Delsarte–Yudin and Cohn–Woo three-point bounds for 26 particles on the sphere S⁹ with the Coulomb repulsion 1/r

N = 26 classical particles lie on the unit sphere in ℝ¹⁰, and r is the chord between two. The energy E sums 1/r over all 325 pairs, and E₀ is its minimum.

Bounds are rounded outwards (lower ones down, upper ones up). The percentages that pairs and triples leave or close come from the printed bounds.

With t = x·y = 1 − r²/2, a pair has f(t) = 1/(2 − 2t)^(1/2). The zonal polynomials of S⁹ are P₁ = t, P₂ = (10t² − 1)/9, P₃ = (4t³ − t)/3, P₄ = (56t⁴ − 24t² + 1)/33, … By the addition theorem, each structure factor S_k = 1 + (1/13) Σ_pairs P_k(t) is a sum of squares. For h = Σ c_k P_k,
E = 338 c₀ − 13 h(1) + Σ_pairs (f − h) + 13 Σ_(k≥1) c_k S_k,
so E₀ ≥ 338 c₀ − 13 h(1) if h ≤ f and c₁, c₂, … ≥ 0.

Where should h touch f? The uniform moments are ⟨t^j⟩ = 0, 1/10, 0, 1/40, … If S₁ to S_m vanished, a particle's 25 partners would have Σ t^j = 26⟨t^j⟩ − 1 = −1, 8/5, −1, −7/20, … up to j = m. Rule m, the Gauss or Radau quadrature for these sums, puts w partners at each root t of a polynomial. As f's derivatives are nonnegative, its Hermite interpolant there is an h ≤ f. Each has c_k ≥ 0, and proves E₀ ≥ 13 Σ w f. The last column is the rule's own 1 + Σ w P_(m+1)(t), which no real configuration can make negative. All entries are calculated from the unrounded t and w.
m | polynomial | t (w) | f(t) | lower bound | S_(m+1)
1 | 25t + 1 | −1/25 (25) | 0.6934 | 225.34 | −1.7
2 | (t + 1)(40t − 1) | −1 (1.59), 1/40 (23.41) | 0.5000, 0.7161 | 228.283 | −0.78
3 | 25t² + 15t − 1 | −0.661 (3.49), 0.061 (21.51) | 0.5487, 0.7295 | 228.906 | 1.7
At m = 4, the rule has a root outside (−1, 1). Rule 3 has S₅ = 1.3, S₆ = 0.67, S₇ = 0.98, S₈ = 1.1, S₉ = 1.0, and nothing negative up to k = 16, so by duality those degrees add nothing.

For an explicit h of degree 3, round the nodes to −0.7, −0.7, 0.1, 0.1 (doubled where h is tangent). Calculated unrounded and shown to 5 decimals, f's divided differences are
order 0: 0.54233, 0.54233, 0.74536, 0.74536
order 1: 0.15951, 0.25379, 0.41409
order 2: 0.11785, 0.20037
order 3: 0.10316
h = 0.54233 + 0.15951(t + 0.7) + 0.11785(t + 0.7)² + 0.10316(t + 0.7)²(t − 0.1)
= 0.70667 + 0.3606t + 0.25195t² + 0.10316t³
= 0.73187 + 0.38639 P₁ + 0.22676 P₂ + 0.07737 P₃.
Here f − h = (t + 0.7)²(t − 0.1)² f⁽⁴⁾(ξ)/24 ≥ 0, h(1) = 1.4224 and E₀ ≥ 228.88.

Could real particles follow rule 3? Call its shells A, B. The polynomials ℓ_a = Σ ℓ_ak P_k that are 1 on shell a and 0 on the others are 0.084 − 1.3868 P₁, 0.916 + 1.3868 P₁. Sums of their products would be uniform averages, so a pair in shell c, at t, would carry 26 Σ ℓ_ak ℓ_bk P_k(t)/n_k − ℓ_a(1)δ_bc − ℓ_b(1)δ_ac triangles with the other sides a and b, where n_k = 1, 10 counts harmonics. The table uses the unrounded t and ℓ.
ab on c | Gram determinant | count
AA on A | −0.885 | −0.514
AB on A | 0.177 | 3
BB on A | 0.551 | 18.514
AA on B | 0.177 | 0.486
AB on B | 0.551 | 3
BB on B | 0.989 | 17.514
The count is negative for AA on A. About one particle, each of its B partners would see others at azimuthal cosines −0.667 (×3), 0.057 (×17.514), so (from the unrounded values) their structure factors on S⁸ would start 0, 0, 0.16, 1.68, 1.29, 0.63.

For three distinct particles x, y, z let u = x·y, v = x·z, p = y·z − uv and q = (1 − u²)(1 − v²). The zonal polynomials of the azimuths about x become Q₀ = 1, Q₁ = p, Q₂ = (9p² − q)/8, Q₃ = (11p³ − 3pq)/8, Q₄ = (143p⁴ − 66p²q + 3q²)/80, Q₅ = (39p⁵ − 26p³q + 3pq²)/16, … Averaged over triples, M_k[i, j] = 24⟨u^i v^j Q_k⟩ + ⟨u^(i+j) (1 − u²)^k⟩ is positive semidefinite, by the same addition theorem, and the Gram determinant requires q ≥ p². A semidefinite program adds this up to total degree D, and interval arithmetic verifies its bound.
D | moments | nearest shells t (w) with w > 0.06, uncertified | lower bound | seconds
6 | 22 | −1 (0.3), −0.62 (3.2), 0.02 (11.5), 0.11 (10) | 228.958 | 0.1
8 | 40 | −0.76 (2.2), −0.15 (5.9), 0.09 (16.7), 0.42 (0.2) | 229.1024 | 0.4
10 | 66 | −1 (0.2), −0.74 (1.9), −0.4 (0.7), −0.02 (15.9), 0.19 (6.3) | 229.1247 | 0.7
12 | 101 | …, −0.91 (0.2), −0.71 (2.3), −0.12 (1.4), 0.01 (17.3), 0.24 (3.8) | 229.1366 | 4.3
14 | 146 | …, −0.71 (2.4), −0.4 (0.1), −0.0003 (18.6), 0.17 (0.2), 0.24 (3.6) | 229.1376 | 6.0
16 | 203 | −1 (0.1), −0.71 (2.4), −0.09 (0.3), 0.001 (18.4), 0.24 (3.7) | 229.1379 | 17

The best of 1000 numerical descents has, numerically, 2 kinds of site (16 + 10). Its pairs lie at t = −0.809 (×10), −0.799 (×16), −0.372 (×8), 0 (×249), 0.171 (×16), 0.309 (×10), 0.314 (×16), where f = 0.5257, 0.5272, 0.6037, 0.7071, 0.7766, 0.8507, 0.8538 (at the unrounded t). Its verified energy gives 229.1379 ≤ E₀ ≤ 229.1840. Random positions average 240.82, so the correlation energy (the amount that the upper bound saves) is 11.64. Pairs alone leave 2.4% of the correlation energy. Triples close 18.7% of that at D = 6, 70.6% at D = 8, 78.7% at D = 10, 82.9% at D = 12, 83.3% at D = 14 and 83.4% at D = 16, leaving 0.40%.

At D = 8 the gain over pairs (uncertified) falls to 58% without M₀, 22% without M₁ and 58% without M₂. It stays above 95% without any one of q ≥ p², M₃ and M₄. At D = 16, S₁ to S₅ are 0, 0.0038, 0.033, 1.9, 0.90 in the relaxed optimum (where 0 means under 10⁻⁴) and 0, 0.0059, 0, 2.1, 0.76 in the trial. On the trial, the certificate's slack comes from M₂ (39%), M₃ (37%), penalized triangles (15%) and smaller terms (9%). No pair's slack can exceed the gap, so interval bounds on it show that a ground state has every r in [0.32, 0.55] or [0.59, 2].